Three strictly correlated electrons in a dot of 14 squares

In the continuous plane, the density ρ is constant on unit squares, listed with their lowest corners: A (0,0) 0.05, B (2,0) 0.1, C (0,1) 0.1, D (1,1) 0.25, E (2,1) 0.25, F (1,2) 0.4, G (2,2) 0.45, H (3,2) 0.25, J (1,3) 0.3, K (2,3) 0.35, L (3,3) 0.2, M (1,4) 0.1, P (2,4) 0.15, Q (3,4) 0.05. Pairs at distance d repel with w = 1/d. V is the least mean repulsion of any plan, a joint distribution of the 3 positions with density ρ.

Bounds on V are rounded outwards (lower ones down, upper ones up). Gaps come from the printed numbers.

With ∫rρ = (6.65, 8.05) and ∫r²ρ = 41.90, the mean d² of a pair is at most (41.90 − 109.03/3) ≈ 5.56, which would need a fixed centre of mass. As w is falling and convex in d², V ≥ 1.272.

A plan on cell centres becomes a continuous one, with the same distances, when all particles slide together across their cells. This one gives V ≤ 1.597:
probability | cells | d² | repulsion, rounded
0.05 | AGJ | 8, 10, 2 | 0.354 + 0.316 + 0.707 = 1.377
0.05 | BFK | 5, 9, 2 | 0.447 + 0.333 + 0.707 = 1.487
0.05 | BGJ | 4, 10, 2 | 0.500 + 0.316 + 0.707 = 1.523
0.025 | CGJ | 5, 5, 2 | 0.447 + 0.447 + 0.707 = 1.601
0.05 | CGL | 5, 13, 2 | 0.447 + 0.277 + 0.707 = 1.431
0.025 | CGQ | 5, 18, 5 | 0.447 + 0.236 + 0.447 = 1.130
0.075 | DGM | 2, 9, 5 | 0.707 + 0.333 + 0.447 = 1.487
0.15 | DGP | 2, 10, 4 | 0.707 + 0.316 + 0.500 = 1.523
0.025 | DHJ | 5, 4, 5 | 0.447 + 0.500 + 0.447 = 1.394
0.1 | EFK | 2, 4, 2 | 0.707 + 0.500 + 0.707 = 1.914
0.15 | EJL | 5, 5, 4 | 0.447 + 0.447 + 0.500 = 1.394
0.025 | FGQ | 1, 8, 5 | 1.000 + 0.354 + 0.447 = 1.801
0.2 | FHK | 4, 2, 2 | 0.500 + 0.707 + 0.707 = 1.914
0.025 | FHM | 4, 4, 8 | 0.500 + 0.500 + 0.354 = 1.354

For a lower bound, take any plan and round each coordinate up or down at random, independently and without bias, to a mesh of spacing h. That adds a variance of h²/6 on average, so if w″ ≤ κ the repulsion rises by at most κh²/6 for each pair and axis, or κh² in all. Lowering 1/d to (3c² − d²)/(2c³) for d < c makes κ = 2/c³. Whatever the plan, each cell's weight goes equally to its corners, giving node occupations m. So for any potential u on the nodes, the rounded plan costs at least the mesh bound, Σmu + min(repulsion − Σu), minimized over all their configurations. For h = 1 and c = 2.2, with an optimal u rounded:
y = 0, x = 0, 1, 2, 3: m = 0.0125, 0.0125, 0.025, 0.025; u = 0, 0.081, 0.124, 0.09
y = 1, x = 0, 1, 2, 3: m = 0.0375, 0.1, 0.15, 0.0875; u = 0.118, 0.288, 0.413, 0.342
y = 2, x = 0, 1, 2, 3, 4: m = 0.025, 0.1875, 0.3375, 0.2375, 0.0625; u = 0.243, 0.497, 0.66, 0.596, 0.342
y = 3, x = 1, 2, 3, 4: m = 0.175, 0.375, 0.3125, 0.1125; u = 0.544, 0.737, 0.66, 0.413
y = 4, x = 1, 2, 3, 4: m = 0.1, 0.225, 0.1875, 0.0625; u = 0.386, 0.544, 0.497, 0.288
y = 5, x = 1, 2, 3, 4: m = 0.025, 0.0625, 0.05, 0.0125; u = 0.186, 0.277, 0.243, 0.118
Rounded down, Σmu is 1.5484 and the minimum is −0.2498, with particles at (3, 0), (2, 3) and (2, 3).

Finer meshes, with upper bounds from sliding plans across cells of side h (the best of which stands for V in gap/V), give
h | nodes | c | mesh bound | κh², rounded up | V ≥ | V ≤ | gap/V | time
1 | 25 | 2.2 | 1.298 | 0.188 | 1.110 | 1.597 | 33% | 0.03 s
1/2 | 77 | 1.9 | 1.387 | 0.073 | 1.314 | 1.483 | 12% | 0.1 s
1/3 | 157 | 1.8 | 1.411 | 0.039 | 1.372 | 1.470 | 6.7% | 0.6 s
1/4 | 265 | 1.7 | 1.428 | 0.026 | 1.402 | 1.464 | 4.2% | 2 s

Averages over the finest plan (uncertified):
one electron in | the others' centre | nearest neighbour
A, around (0.5, 0.5) | (2.4, 3.1) | 2.6
B, around (2.5, 0.5) | (2.4, 3.1) | 2.3
C, around (0.5, 1.5) | (2.4, 3.0) | 2.3
D, around (1.5, 1.5) | (2.5, 3.3) | 1.8
E, around (2.5, 1.5) | (2.2, 3.3) | 1.8
F, around (1.5, 2.5) | (2.7, 2.8) | 1.6
G, around (2.5, 2.5) | (1.9, 2.9) | 1.7
H, around (3.5, 2.5) | (1.7, 2.8) | 1.8
J, around (1.5, 3.5) | (2.6, 2.4) | 1.7
K, around (2.5, 3.5) | (2.0, 1.9) | 1.6
L, around (3.5, 3.5) | (1.9, 2.4) | 1.9
M, around (1.5, 4.5) | (2.3, 2.3) | 2.2
P, around (2.5, 4.5) | (2.0, 2.1) | 2.0
Q, around (3.5, 4.5) | (2.1, 2.1) | 2.2